Delsarte–Yudin bounds for 84 particles on the sphere S² with the Riesz repulsion 1/r⁴

N = 84 classical particles lie on the unit sphere in ℝ³, and r is the chord between two. The energy E sums 1/r⁴ over all 3486 pairs, and E₀ is its minimum.

Bounds are rounded outwards (lower ones down, upper ones up). Gaps come from the printed bounds.

With t = x·y = 1 − r²/2, a pair has f(t) = 1/(2 − 2t)². The zonal polynomials of S² are P₁ = t, P₂ = (3t² − 1)/2, P₃ = (5t³ − 3t)/2, P₄ = (35t⁴ − 30t² + 3)/8, P₅ = (63t⁵ − 70t³ + 15t)/8, P₆ = (231t⁶ − 315t⁴ + 105t² − 5)/16, … By the addition theorem, each structure factor S_k = 1 + (1/42) Σ_pairs P_k(t) is a sum of squares. For h = Σ c_k P_k,
E = 3528 c₀ − 42 h(1) + Σ_pairs (f − h) + 42 Σ_(k≥1) c_k S_k,
so E₀ ≥ 3528 c₀ − 42 h(1) if h ≤ f and c₁, c₂, … ≥ 0.

Where should h touch f? The uniform moments are ⟨t^j⟩ = 0, 1/3, 0, 1/5, 0, 1/7, 0, 1/9, 0, … If S₁ to S_m vanished, a particle's 83 partners would have Σ t^j = 84⟨t^j⟩ − 1 = −1, 27, −1, 79/5, −1, 11, −1, 25/3, −1, … up to j = m. Rule m, the Gauss or Radau quadrature for these sums, puts w partners at each root t of a polynomial. As f's derivatives are nonnegative, its Hermite interpolant there is an h ≤ f. Each has c_k ≥ 0, and proves E₀ ≥ 42 Σ w f. The last column is the rule's own 1 + Σ w P_(m+1)(t), which no real configuration can make negative. The table skips some m, and its entries are calculated from the unrounded t and w.
m | polynomial | t (w) | f(t) | lower bound | S_(m+1)
1 | 83t + 1 | −0.012 (83) | 0.2441 | 850 | −40
2 | (t + 1)(41t − 13) | −1 (20.74), 0.317 (62.26) | 0.06250, 0.5360 | 1456 | −44
3 | 40t² + t − 13 | −0.583 (41.47), 0.558 (41.53) | 0.09980, 1.278 | 2403 | −31
4 | (t + 1)(65t² − 24t − 13) | −1 (9.21), −0.299 (42.49), 0.668 (31.3) | 0.06250, 0.1481, 2.274 | 3278 | −33
5 | 125t³ + 5t² − 73t − 1 | −0.778 (23.01), −0.014 (36.83), 0.751 (23.16) | 0.07911, 0.2433, 4.045 | 4387 | −25
7 | 595t⁴ + 35t³ − 495t² − 15t + 48 | −0.863 (14.38), −0.350 (26.97), 0.320 (27), 0.835 (14.65) | 0.07201, 0.1371, 0.5400, 9.189 | 6465 | −21
11 | 264t⁶ + 33t⁵ − 345t⁴ − 30t³ + 110t² + 5t − 5 | −0.934 (7.03), −0.669 (14.8), −0.256 (19.2), 0.210 (19.24), 0.625 (14.96), 0.899 (7.77) | 0.06683, 0.08973, 0.1584, 0.4009, 1.779, 24.52 | 9651 | −15
15 | degree 8 | −0.963 (3.91), −0.813 (8.62), …, 0.440 (13.14), 0.720 (10.14), 0.914 (6) | 0.06485, 0.07609, …, 0.7968, 3.183, 33.60 | 10649 | −2.7
16 | degree 9 | −1 (0.78), −0.932 (4.86), …, 0.446 (12.85), 0.721 (10.02), 0.914 (5.98) | 0.06250, 0.06701, …, 0.8158, 3.223, 33.73 | 10660 | 9.2
At m = 17, the rule has a root outside (−1, 1). Rule 16 has S₁₈ = 15, S₁₉ = −9.5, S₂₀ = −1.5, S₂₁ = 0.62, S₂₂ = −0.61.

For an explicit h of degree 5, round the nodes to −0.8, −0.8, 0, 0, 0.8, 0.8 (doubled where h is tangent). Calculated unrounded and shown to 4 decimals, f's divided differences are
order 0: 0.0772, 0.0772, 0.25, 0.25, 6.25, 6.25
order 1: 0.0857, 0.216, 0.5, 7.5, 62.5
order 2: 0.1629, 0.3549, 8.75, 68.75
order 3: 0.2401, 5.2469, 75
order 4: 3.1293, 43.5957
order 5: 25.2915
h = 0.0772 + 0.0857(t + 0.8) + 0.1629(t + 0.8)² + 0.2401(t + 0.8)²t + 3.1293(t + 0.8)²t² + 25.2915(t + 0.8)²t²(t − 0.8)
= 0.25 + 0.5t − 10.3995t² − 10.9396t³ + 23.3625t⁴ + 25.2915t⁵
= 1.456 + 4.7754 P₁ + 6.417 P₂ + 6.8648 P₃ + 5.34 P₄ + 3.2116 P₅.
Here f − h = (t + 0.8)²t²(t − 0.8)² f⁽⁶⁾(ξ)/720 ≥ 0, h(1) = 28.0648 and E₀ ≥ 3958.

Rule 16 violates S₁₉ ≥ 0. Linear programs go further, with h ≤ f proved in interval arithmetic.
degree | k > 16 held at S_k ≈ 0 | nearest shells t (w) with w ≥ 0.01, uncertified | lower bound | next S_k ≤ −0.002 (k ≤ 42) | seconds
19 | 19 | 0.448 (12.77), 0.722 (9.99), 0.914 (5.98) | 10661 | S₂₀ = −10 | 0.09
20 | 19, 20 | 0.452 (12.52), 0.722 (9.94), 0.914 (5.97) | 10664 | S₂₁ = −9.9 | 0.07
21 | 19, 20, 21 | 0.466 (11.29), 0.724 (9.77), 0.914 (5.95) | 10671 | S₂₂ = −5.4 | 0.09
22 | 19, 20, 21, 22 | 0.484 (9.22), 0.726 (9.63), 0.914 (5.94) | 10675 | S₂₃ = −7.8 | 0.08
42 | 19, 20, 21, 22, 23, 24, 25, 26, 27, 31, 32, 36, 37, 38, 39, 40, 41 | 0.677 (5.55), 0.754 (5.23), 0.915 (5.81) | 10712 | – | 0.2

The best of 1000 numerical descents has, numerically, the point group C2, 43 kinds of site and the Delaunay coordinations 5 (×12), 6 (×72), with t from −1 to 0.930. Its verified energy gives 10712 ≤ E₀ ≤ 10854. Relative to the upper bound, the gap is 92% at degree 1, 87% at 2, 78% at 3, 70% at 4, 60% at 5, 40% at 7, 11% at 11, 1.9% at 15, 1.8% at 16, 1.8% at 19, 1.8% at 20, 1.7% at 21, 1.6% at 22 and 1.3% at 42.

Of the remaining gap of 142, Σ (f − h) supplies 61.2% (all shares are uncertified, and from unrounded values). Here the trial's pairs are assigned to the relaxed optimum's nearest shell in t, for the first 7 of 17:
r | partners, relaxed | partners, trial | share of gap
0.412 | 5.81 | 5.86 | 47.4%
0.701 | 5.23 | 5 | 4.3%
0.804 | 5.55 | 6.14 | 0.7%
1.040 | 9.18 | 8.62 | 0.3%
1.157 | 4.87 | 4.9 | under 0.1%
1.273 | 1.09 | 2.76 | under 0.1%
1.344 | 10.1 | 7.5 | under 0.1%
The S_k supply 38.8%, with 19.0% from those that the next table leaves out. Forbidding P_k at degree 42 adds the last column to the relative gap. A 0 means zero within the solvers' tolerance.
k | c_k | relaxed S_k | trial S_k | share of gap | loss
1 | 16.8 | 0 | 1.2×10⁻⁶ | under 0.1% | 95%
2 | 24.5 | 0 | 0.00029 | 0.2% | 89%
12 | 5.11 | 0 | 0.051 | 7.8% | 8.2%
14 | 1.33 | 0 | 0.050 | 2.0% | 2.4%
15 | 0.514 | 0 | 0.11 | 1.6% | 0.70%
16 | 0 | 2.1 | 4.6 | 0% | 0
17 | 0 | 11 | 6.7 | 0% | 0
18 | 0 | 1.6 | 1.5 | 0% | 0
19 | 0.239 | 0 | 0.62 | 4.4% | 0.30%
20 | 0.290 | 0 | 0.44 | 3.8% | 0.24%

No slack term can exceed the gap, so a ground state has every r ≥ 0.24 (by interval bounds on the last f − h; the trial's least is 0.374) and S₁ ≤ 142/(42c₁) ≤ 0.21, or |Σx| ≤ 4.2.